LiH³⁺ at a bond length of 2, 4dσ state: a lower bound for an excited state, by cutting at its nodes

An electron moves around two fixed nuclei on the z axis: A, of charge 3, at z = −1, and B, of charge 1, at z = 1. Its distances are a from A and b from B. In atomic units, without the constant Coulomb energy between A and B,
  H = −∇²/2 + V, with V = −3/a − 1/b.
Use the prolate spheroidal coordinates λ = (a + b)/2 and μ = (a − b)/2, and let p = λ² − μ², so that λ ≥ 1, −1 ≤ μ ≤ 1 and V = 2μ/p − 4λ/p. The eigenfunctions with angular momentum 0 about the axis can be taken to be a function of λ times a function of μ. E is the energy of the one with one node in λ and two nodes in μ, named here by its united-atom limit. Numerically, E ≈ −0.569740 (computed). The task is to prove E ≥ −0.5704 without a basis set.

On functions of λ and μ, 2p(H + 0.5704) acts as the sum of
  L = −(λ² − 1)∂²/∂λ² − 2λ∂/∂λ + 1.1408λ² − 8λ and
  M = −(1 − μ²)∂²/∂μ² + 2μ∂/∂μ + 4μ − 1.1408μ².
Let F be L's eigenvalue with one node, and G be M's with two nodes. If −0.5704 is replaced by a higher energy, F + G falls, because p > 0, and it vanishes at E. So the claim is that F + G ≥ 0. Numerically F ≈ −5.76749 and G ≈ 5.77692, so the two lower bounds can afford to lose 0.00943 between them.

To bound an eigenvalue with n nodes, cut the range at any n points. Vanishing there is n conditions, so by the min–max principle the eigenvalue is at least the lowest of the pieces' own lowest eigenvalues, for functions that vanish at the cuts. Nothing is lost if the cuts are at the true nodes. By Barta's inequality, a piece's lowest eigenvalue is at least the infimum of w = Lφ/φ, or Mφ/φ, for any smooth φ that is positive inside it. Take φ to be exp(−S) times a factor that vanishes at the cuts, with separate coefficients in S on each piece. Each round works on one variable, and first tries moving its cuts, if any are free to move. If there are none, or that wins back too little of the loss, it adds a term instead. The terms to try are drawn at random from a short list, with some constants sized from the computed mean of λ on its outermost piece. They are judged by the total over the pieces, since moving the cuts can share out a gain. Optimized values are only computed. The losses come from the printed numbers, as does the final percentage, which is rounded up.

A hydrogen-like 4d orbital with this energy has its radial node at r ≈ 2.81. At that distance from the axis in the midplane, λ = √(1 + r²), so first cut at λ = 3.
On 1 ≤ λ ≤ 3, with φ = (3 − λ) exp(−αλ),
  w = −α²(λ² − 1) + (2α − 8)λ + 1.1408λ² − 2α(λ² − 1)/(3 − λ) + 2λ/(3 − λ).
The best choice is α ≈ 0.008, for which inf w ≈ −7.71.
On λ ≥ 3, with φ = (λ − 3) exp(−αλ),
  w = −α²(λ² − 1) + (2α − 8)λ + 1.1408λ² + 2α(λ² − 1)/(λ − 3) − 2λ/(λ − 3).
The best choice is α ≈ 0.704, for which inf w ≈ −4.44.

First cut μ at the nodes of the united atom's spherical harmonic, μ = −0.58 and 0.58. With only μ in S, some piece has no bound (computed), so include μ² too.
On −1 ≤ μ ≤ −0.58, with φ = (−0.58 − μ) exp(−αμ − βμ²),
  w = 2β(1 − μ²) + (4 − 2α)μ − (4β + 1.1408)μ² − 2α(1 − μ²)/(−0.58 − μ) − 2μ/(−0.58 − μ) − 4βμ(1 − μ²)/(−0.58 − μ) − (1 − μ²)(α + 2βμ)².
The best choice is α ≈ 0.795 and β ≈ −0.068, for which inf w ≈ 1.5.
On −0.58 ≤ μ ≤ 0.58, with φ = (0.58 + μ)(0.58 − μ) exp(−αμ − βμ²),
  w = 2β(1 − μ²) + (4 − 2α)μ − (4β + 1.1408)μ² − (6μ² − 2)/((0.58 + μ)(0.58 − μ)) − 4αμ(1 − μ²)/((0.58 + μ)(0.58 − μ)) − 8βμ²(1 − μ²)/((0.58 + μ)(0.58 − μ)) − (1 − μ²)(α + 2βμ)².
The best choice is α ≈ 0.198 and β ≈ −0.181, for which inf w ≈ 5.4.
On 0.58 ≤ μ ≤ 1, with φ = (μ − 0.58) exp(−αμ − βμ²),
  w = 2β(1 − μ²) + (4 − 2α)μ − (4β + 1.1408)μ² + 2α(1 − μ²)/(μ − 0.58) + 2μ/(μ − 0.58) + 4βμ(1 − μ²)/(μ − 0.58) − (1 − μ²)(α + 2βμ)².
The best choice is α ≈ −1.13 and β ≈ 0.297, for which inf w ≈ 8.7.

Round 1. The bounds lose 1.9 on F and 4.3 on G, so work on G. The lowest piece is −1 ≤ μ ≤ −0.58. A piece's level rises as it shrinks, so adjust the cuts numerically, towards equal bounds. Rounded, the new cuts are at μ = −0.746 and 0.3003, and inf w on the pieces is 5.7568, 5.7579 and 5.7568.

Round 2. The bounds lose 1.9 on F and 0.020 on G, so work on F. The lowest piece is 1 ≤ λ ≤ 3. A piece's level rises as it shrinks, so adjust the cut numerically, towards equal bounds. Rounded, the new cut is at λ = 2.6, and inf w on the pieces is −6.69 and −6.58.

Round 3. The bounds lose 0.92 on F and 0.020 on G, so work on F. An attempt to move the cut gains little. The piece whose bound is furthest below its own computed level is λ ≥ 2.6, where the best S is about 0.71λ, for which w is 22.70, −3.64, −6.56, −0.50 and 45.30 at λ = 2.7, 3.3, 4.5, 7.4 and 13.2. Try another term in S:
  term | inf w on each piece
  ln(λ) | −6.07, −5.10
  1/λ | −6.18, −5.55
  λ² | −6.25, −6.58
  ln(1 + λ) | −6.09, −5.31
On the unbounded piece, λ² or λ³ would send w to −∞, so neither is ever used there, and the last entry in such a row is just the old bound.
Keep ln(λ), which has the highest total, so that S = αλ + β ln(λ).

Round 4. The bounds lose 0.30 on F and 0.020 on G, so work on F. The lowest piece is 1 ≤ λ ≤ 2.6. A piece's level rises as it shrinks, so adjust the cut numerically, towards equal bounds. Rounded, the new cut is at λ = 2.49, and inf w on the pieces is −5.825 and −5.827.

Round 5. The bounds lose 0.060 on F and 0.020 on G, so work on F. An attempt to move the cut gains little. The piece whose bound is furthest below its own computed level is λ ≥ 2.49, where the best S is about 1.015λ − 1.335 ln(λ), for which w is −5.540, −5.644, −5.810, −5.298 and 0.875 at λ = 2.6, 3.2, 4.4, 7.3 and 13.1. Try another term in S:
  term | inf w on each piece
  ln(1 + λ) | −5.7859, −5.7333
  1/(1 + λ) | −5.7906, −5.7624
  1/(5 + λ) | −5.7895, −5.7305
  1/λ | −5.7856, −5.7315
Keep 1/λ, which has the highest total, so that S = αλ + β ln(λ) + γ/λ.

Round 6. The bounds lose 0.018 on F and 0.020 on G, so work on G. An attempt to move the cuts gains little. The piece whose bound is furthest below its own computed level is 0.3003 ≤ μ ≤ 1, where the best S is about −0.2716μ + 0.126μ², for which w is 10.392, 5.985, 5.758, 5.772 and 5.773 at μ = 0.34, 0.49, 0.65, 0.8 and 0.94. Try another term in S:
  term | inf w on each piece
  μ⁶ | 5.7625, 5.7597, 5.7767
  ln(1 + μ²) | 5.7632, 5.7639, 5.7853
  ln(2 − μ) | 5.7630, 5.7679, 5.7788
  μ⁴ | 5.7628, 5.7624, 5.7804
  μ³ | 5.7629, 5.7680, 5.7825
Keep μ³, which has the highest total, so that S = αμ + βμ² + γμ³.

Round 7. The bounds lose 0.018 on F and 0.014 on G, so work on F. The lowest piece is 1 ≤ λ ≤ 2.49. A piece's level rises as it shrinks, so adjust the cut numerically, towards equal bounds. Rounded, the new cut is at λ = 2.4832, and inf w on the pieces is −5.76956 and −5.76952.

Round 8. The bounds lose 0.0021 on F and 0.014 on G, so work on G. The lowest piece is −1 ≤ μ ≤ −0.746. A piece's level rises as it shrinks, so adjust the cuts numerically, towards equal bounds. Rounded, the new cuts are at μ = −0.74627 and 0.29915, and inf w on the pieces is 5.77466, 5.77502 and 5.77491.

The bounds are now about −5.76956 and 5.77466, whose sum is safely positive. So it is enough to prove F ≥ −5.772 and G ≥ 5.772. On each piece, try subsets of the terms, and keep the fewest that leave room for rounding. Round their coefficients one at a time, optimizing the rest again. With these rounded coefficients, each piece's inequality is one for a polynomial on an interval, and is proved by Bernstein subdivision:
  1 ≤ λ ≤ 2.4832: φ = (2.4832 − λ) exp(−S) with S = 1.003λ − 1.43 ln(λ) − 0.3/λ gives w ≥ −5.772
  λ ≥ 2.4832: φ = (λ − 2.4832) exp(−S) with S = 1.0639λ − 1.685 ln(λ) − 0.6/λ gives w ≥ −5.772
  −1 ≤ μ ≤ −0.74627: φ = (−0.74627 − μ) exp(−S) with S = 2.617μ + 0.85μ² + 0.2μ³ gives w ≥ 5.772
  −0.74627 ≤ μ ≤ 0.29915: φ = (0.29915 − μ)(0.74627 + μ) exp(−S) with S = 0.6599μ − 0.0512μ² − 0.005μ³ gives w ≥ 5.772
  0.29915 ≤ μ ≤ 1: φ = (μ − 0.29915) exp(−S) with S = −0.494μ + 0.38μ² − 0.1μ³ gives w ≥ 5.772
Hence F + G ≥ 0, and E ≥ −0.5704, which is within 0.12% of the computed E.